Bound states of a waveguide link with two leads

↑ · A · · ·
B C D · · ·
· · E F · ↑
G · H I J K
L M N · · ·

The lettered columns are 3, 2, 3, 3, 3 and 3 wide, and the rows, from the top, 2, 3, 3, 3 and 2 high. Each arrow continues its row or column to infinity. With hard walls, bound the eigenvalues λₙ of −∇² below the continuum.

Bounds are rounded outwards (lower ones down, upper ones up). Gaps and binding energies come from the printed numbers.

The leads are 3 wide, so the continuum's edge is π²/9 = 1.096623. Hersch's method gives each shared border its own number p, and adds p∫ψ² over that border to the energy on one side and −p∫ψ² on the other, which changes nothing in total. Each piece then separates into intervals with these Robin coefficients at their ends (∞ at walls), and λ₁ is at least the lowest piece's level. The table gives each interval's two coefficients and its ground state, with rounded constants and coordinates measured within the piece, and adds up the exact levels, each rounded down.

piece | x ends: ground state | y ends: ground state | level ≥
A | (∞, ∞): sin(πx/3) | (−0.87, ∞): sinh(0.803(2−y)) | 1.096 − 0.645 = 0.451
B | (∞, −0.5): sinh(0.429x) | (∞, 0.81): sin(0.790y) | −0.185 + 0.623 = 0.438
C | (0.5, −0.79): cosh(0.805x + 0.73) | (∞, ∞): sin(πy/3) | −0.648 + 1.096 = 0.448
D | (0.79, ∞): sin(0.786(3−x)) | (−0.45, 0.87): sinh(0.427(3−y) + 0.54) | 0.618 − 0.183 = 0.435
E | (∞, 0.08): sin(0.570x) | (0.02, 0.45): cos(0.332y − 0.060) | 0.324 + 0.110 = 0.434
F | (−0.08, ∞): sin(0.467(3−x)) | (−0.08, ∞): sin(0.467(3−y)) | 0.218 + 0.218 = 0.436
G | (∞, ∞): sin(πx/3) | (−0.82, ∞): sinh(0.807(3−y)) | 1.096 − 0.652 = 0.444
H | (∞, 0.06): sin(0.559x) | (0.69, −0.02): sin(0.349y + 0.47) | 0.312 + 0.121 = 0.433
I | (−0.06, 0.81): sin(0.334(3−x) + 0.39) | (∞, 0.08): sin(0.570y) | 0.111 + 0.324 = 0.435
J | (−0.81, 0.5): cosh(0.813(3−x) + 0.72) | (∞, ∞): sin(πy/3) | −0.661 + 1.096 = 0.435
K | (−0.5, ∞): sinh(0.429(3−x)) | (∞, 0.81): sin(0.790y) | −0.185 + 0.623 = 0.438
L | (∞, −0.89): sinh(0.881x) | (∞, 0.82): sin(1.10y) | −0.777 + 1.220 = 0.443
M | (0.89, −1.42): cosh(1.42x + 0.73) | (∞, ∞): sin(πy/2) | −2.023 + 2.467 = 0.444
N | (1.42, ∞): sin(0.865(3−x)) | (∞, −0.69): sinh(0.555y) | 0.747 − 0.308 = 0.439

The leads at B and K, with p = −0.81, have π²/9 − 0.81² ≥ 0.440. So λ₁ ≥ 0.433.

Cutting off a lead 1.5 widths down with a Robin wall of coefficient κ leaves a tail that costs at least its threshold minus κ². So λₙ is at least the smaller of that and the cut region's n-th level, which finite elements bound by Lehmann–Goerisch. The same functions, with tails that decay at the rate κ, give upper bounds. Binding is the edge minus the upper bound.

n | κ | lower | upper | binding/edge | gap/binding
1 | 0.7867 | 0.477479 | 0.477483 | 56.5% | 0.00065%
2 | 0.4783 | 0.867705 | 0.867739 | 20.9% | 0.015%
3 | 0.2919 | 1.01132 | 1.01134 | 7.78% | 0.023%
4 | 0.202 | 1.05577 | 1.05579 | 3.72% | 0.049%

Neumann cuts at the arrows' tails leave level 5 at or above 1.130, so exactly four levels lie below the edge. The maps give the trial probabilities in percent (uncertified), with the sign of ψ, or ± where both signs matter.

n = 1, with under 1% in the leads:
 ·  · <1  ·  ·  ·
<1 <1  1  ·  ·  ·
 ·  · 25 21  ·  ·
<1  · 25 26  1 <1
<1 <1  1  ·  ·  ·

n = 2, with 2% in the leads:
  ·   ·  +4   ·   ·   ·
 +6 +15 +49   ·   ·   ·
  ·   · +13  ±1   ·   ·
 <1   ·  −3  −6  −1  <1
 <1  <1  <1   ·   ·   ·

n = 3, with 23% in the leads:
  ·   ·  <1   ·   ·   ·
 +3  +2  +1   ·   ·   ·
  ·   ·  −3  ±1   ·   ·
 <1   ·  −1  +7 +22 +37
 <1  <1  <1   ·   ·   ·

n = 4, with 36% in the leads:
  ·   ·  <1   ·   ·   ·
+32  +6  −3   ·   ·   ·
  ·   ·  −8  −1   ·   ·
 <1   ·  +4  +3  ±1  −5
 <1  <1  +1   ·   ·   ·